Building Bazley's bound for ¹Σ⁺, ³Σ⁺ and ³Π in LiHeH₂⁵⁺ (line with spacings R, 3R/2 and R, R = 1.25 bohr)

Two electrons move in the continuum around fixed nuclei: Li, He, H(1) and H(2) lie on a line in that order, with spacings R, 3R/2 and R, where R = 1.25. In atomic units Ĥ = h₁ + h₂ + 1/r₁₂, with h = −∇²/2 − 3/r_Li − 2/r_He − 1/r_H(1) − 1/r_H(2). Energies omit the nuclear repulsion, 1/1.25 + 6/1.25 + 2/1.875 + 2/3.125 + 3/3.125 + 3/4.375 ≈ 8.952. The point group is C∞v, of whose rotations about the z axis only multiples of 45° are used to sort the states. In each of the sectors ¹Σ⁺ (totally symmetric), ³Σ⁺ and ³Π (transforming like x), the levels are E₀ ≤ E₁ ≤ …, with each multiplet counted once. Which configurations carry the lower bound on E₀?

Bounds are rounded outwards (lower ones down, upper ones up). Gaps and percentages come from the printed numbers.

The states of h below −1.52 are counted by the eigenvalues above 1 of its Birman–Schwinger kernel. Expanding that in 1540 Sturmians, with a bound on the rest, shows that eigenvalue number 18 is at most 0.981, so there are only 17: 7×σ + 4×π + δ. Gaussian orbitals |i⟩ approximate those, and 4×σ + 2×π more, marked °, allow for correlation. Bounds on their residuals prove h ≥ Σ eᵢ|i⟩⟨i| − 1.52(1 − P), where P projects on all 25. These are the main ones used below, with their radius about the centre of charge, their mean inverse distance from each kind of centre (which shows where they sit) and their e:

orbital | √⟨r²⟩ | ⟨1/r_Li⟩ | ⟨1/r_He⟩ | ⟨1/r_H(1)⟩ | ⟨1/r_H(2)⟩ | e
1σ | 1.43 | 2.83 | 0.95 | 0.34 | 0.24 | −6.754
2σ | 0.934 | 1.09 | 2.08 | 0.52 | 0.31 | −4.845
3σ | 1.99 | 0.40 | 0.62 | 1.27 | 0.75 | −3.125
1π | 1.65 | 0.84 | 0.79 | 0.38 | 0.26 | −3.037
4σ | 2.4 | 0.78 | 0.56 | 0.35 | 0.29 | −2.542
5σ | 2.3 | 0.61 | 0.66 | 0.60 | 0.72 | −2.280
2π | 2.1 | 0.55 | 0.58 | 0.51 | 0.35 | −2.189
3π | 3.0 | 0.43 | 0.49 | 0.39 | 0.33 | −1.718
4π | 3.0 | 0.42 | 0.39 | 0.40 | 0.36 | −1.567
8σ° | 2.2 | 0.96 | 0.99 | 0.49 | 0.32 | −1.351
9σ° | 1.9 | 2.14 | 0.93 | 0.56 | 0.35 | −1.069
10σ° | 2.2 | 1.17 | 1.35 | 0.64 | 0.39 | −0.796
6π° | 2.3 | 0.88 | 0.94 | 0.36 | 0.25 | −0.632

Without repulsion a configuration has its bare energy, the sum of its e. A state with an electron outside P is only known to lie above −6.754 − 1.52 = −8.274, a ceiling on every bound from these orbitals. Bazley's projection restores part of the repulsion: by Cauchy–Schwarz, 1/r₁₂ is at least the operator that is (Q r₁₂ Q)⁻¹ on a set Q of configurations and 0 elsewhere, so that replacement lowers every level. A bound is set either by an eigenvalue of the matrix inside Q or by something left outside. Q starts from the lowest configuration. Each later step adds the lowest one outside if that holds the bound down, and otherwise the one that gains most at that step. The first few give a certificate: with their bare energies D on a diagonal and a rounded matrix M ≥ Q r₁₂ Q, completing squares in D + M⁻¹ − x leaves as many negative ones as there are eigenvalues below x. That is done with the exact M⁻¹ and shown rounded, without terms under 0.0005, and rounding M and x can leave it a little below the table's row for the same configurations. The conclusions use each table's last row, and not these short certificates.

¹Σ⁺ has 11·12/2 (σ⊗σ) + 6·7/2 (π⊗π) + 1·2/2 (δ⊗δ) = 88 configurations. From above, 256 correlated Gaussians give −11.9441, which leaves 1.5639 to recover from bare (1σ)².

added to Q | its bare energy | bound set by | E₀ ≥ | recovered
(1σ)² | −6.754 − 6.754 = −13.508 | Q's matrix | −12.238 | 81.2%
1σ 2σ | −6.754 − 4.845 = −11.599 | Q's matrix | −12.213 | 82.8%
1σ 4σ | −6.754 − 2.542 = −9.296 | Q's matrix | −12.190 | 84.3%
1σ 9σ° | −6.754 − 1.069 = −7.823 | Q's matrix | −12.175 | 85.2%
(2σ)² | −4.845 − 4.845 = −9.690 | Q's matrix | −12.162 | 86.1%
1σ 8σ° | −6.754 − 1.351 = −8.105 | Q's matrix | −12.151 | 86.8%
1σ 10σ° | −6.754 − 0.796 = −7.550 | Q's matrix | −12.138 | 87.6%
all 88 |  | Q's matrix | −12.058 | 92.7%

For the first three, with x = −12.193:

rows of M | rows of M⁻¹, to four decimals | diagonal of D + M⁻¹ − x
0.789  −0.210  −0.182 | 1.3559  0.2276  0.1211 | 0.0409
−0.210  1.217  0.064 | 0.2276  0.8613  −0.0071 | 1.4553
−0.182  0.064  1.918 | 0.1211  −0.0071  0.5331 | 3.4301

The quadratic form is about 3.430(v₃ + 0.035v₁ − 0.002v₂)² + 1.455(v₂ + 0.157v₁)² + 0.0010v₁². Outside Q nothing is below 1σ 3σ at −9.879, so E₀ ≥ −12.193, against the table's −12.190.

³Σ⁺ has 11·10/2 (σ⊗σ) + 6·5/2 (π⊗π) = 70 configurations. From above, 256 correlated Gaussians give −10.8350, which leaves 0.7640 to recover from bare 1σ 2σ.

added to Q | its bare energy | bound set by | E₀ ≥ | recovered
1σ 2σ | −6.754 − 4.845 = −11.599 | Q's matrix | −10.912 | 89.9%
1σ 3σ | −6.754 − 3.125 = −9.879 | Q's matrix | −10.905 | 90.8%
2σ 4σ | −4.845 − 2.542 = −7.387 | Q's matrix | −10.900 | 91.5%
2σ 8σ° | −4.845 − 1.351 = −6.196 | Q's matrix | −10.892 | 92.5%
1σ 5σ | −6.754 − 2.280 = −9.034 | Q's matrix | −10.888 | 93.1%
1σ 8σ° | −6.754 − 1.351 = −8.105 | Q's matrix | −10.884 | 93.6%
1σ 9σ° | −6.754 − 1.069 = −7.823 | Q's matrix | −10.880 | 94.1%
all 70 |  | Q's matrix | −10.853 | 97.6%

For the first three, with x = −10.901:

rows of M | rows of M⁻¹, to four decimals | diagonal of D + M⁻¹ − x
1.455  −0.241  −0.158 | 0.7023  0.0574  0.0510 | 0.0043
−0.241  2.999  −0.057 | 0.0574  0.3383  0.0127 | 1.3603
−0.158  −0.057  2.239 | 0.0510  0.0127  0.4506 | 3.9646

The quadratic form is about 3.965(v₃ + 0.013v₁ + 0.003v₂)² + 1.360(v₂ + 0.042v₁)² + 0.0013v₁². Outside Q nothing is below 1σ 4σ at −9.296, so E₀ ≥ −10.901, against the table's −10.900.

³Π has 11·6 (σ⊗π) + 6·1 (π⊗δ) = 72 configurations. From above, 256 correlated Gaussians give −9.0824, which leaves 0.7086 to recover from bare 1σ 1π.

added to Q | its bare energy | bound set by | E₀ ≥ | recovered
1σ 1π | −6.754 − 3.037 = −9.791 | Q's matrix | −9.153 | 90.0%
1π 4σ | −3.037 − 2.542 = −5.579 | Q's matrix | −9.148 | 90.7%
1σ 2π | −6.754 − 2.189 = −8.943 | Q's matrix | −9.142 | 91.6%
1σ 4π | −6.754 − 1.567 = −8.321 | Q's matrix | −9.137 | 92.3%
1σ 6π° | −6.754 − 0.632 = −7.386 | Q's matrix | −9.130 | 93.3%
1σ 3π | −6.754 − 1.718 = −8.472 | Q's matrix | −9.123 | 94.3%
2σ 2π | −4.845 − 2.189 = −7.034 | Q's matrix | −9.120 | 94.7%
all 72 |  | Q's matrix | −9.100 | 97.5%

For the first three, with x = −9.143:

rows of M | rows of M⁻¹, to four decimals | diagonal of D + M⁻¹ − x
1.568  −0.193  −0.307 | 0.6605  0.0507  0.0844 | 0.0125
−0.193  2.524  −0.006 | 0.0507  0.4001  0.0075 | 3.9641
−0.307  −0.006  2.406 | 0.0844  0.0075  0.4264 | 0.6264

The quadratic form is about 3.964(v₂ + 0.013v₁ + 0.002v₃)² + 0.626(v₃ + 0.135v₁)² + 0.0005v₁². Outside Q nothing is below 1σ 3π at −8.472, so E₀ ≥ −9.143, against the table's −9.142.

Taking out of the full Q every configuration with an orbital of one symmetry lowers the bounds by:

orbitals | ¹Σ⁺ | ³Σ⁺ | ³Π
σ | 1.450 (to bare (1σ)²) | 0.746 (to bare 1σ 2σ) | 0.691 (to bare 1σ 1π)
π | 0.031 | 0.004 | 0.691 (to bare 1σ 1π)
δ | under 0.001 | unused | 0.002

The full bounds took 18 s. In the vector that attains each (uncertified), the slack comes from the projected repulsion and from replacing h by e. Those two parts reach from the unrounded bound up to that vector's own true energy, and so need not add up to the gap to the Gaussians' upper bound. That gap is also given relative to the ionization energy (the ion's ground energy, from a separate trial function, less this level's upper bound: −6.750 + 11.944 = 5.194 for ¹Σ⁺, −6.750 + 10.835 = 4.085 for ³Σ⁺, −6.750 + 9.082 = 2.332 for ³Π).

sector | leading weights | true − projected repulsion | ⟨h₁ + h₂⟩ − bare | gap
¹Σ⁺ | (1σ)² 0.954, 1σ 2σ 0.035, 1σ 4σ 0.0036 | 1.4539 − 1.3342 = 0.1197 | 0.0121 | 0.1139 (2.2%)
³Σ⁺ | 1σ 2σ 0.993, 1σ 3σ 0.0036, 1σ 5σ 0.00067 | 0.7399 − 0.7290 = 0.0109 | 0.0077 | 0.0180 (0.44%)
³Π | 1σ 1π 0.961, 1σ 2π 0.026, 1σ 3π 0.0045 | 0.6613 − 0.6478 = 0.0135 | 0.0070 | 0.0176 (0.75%)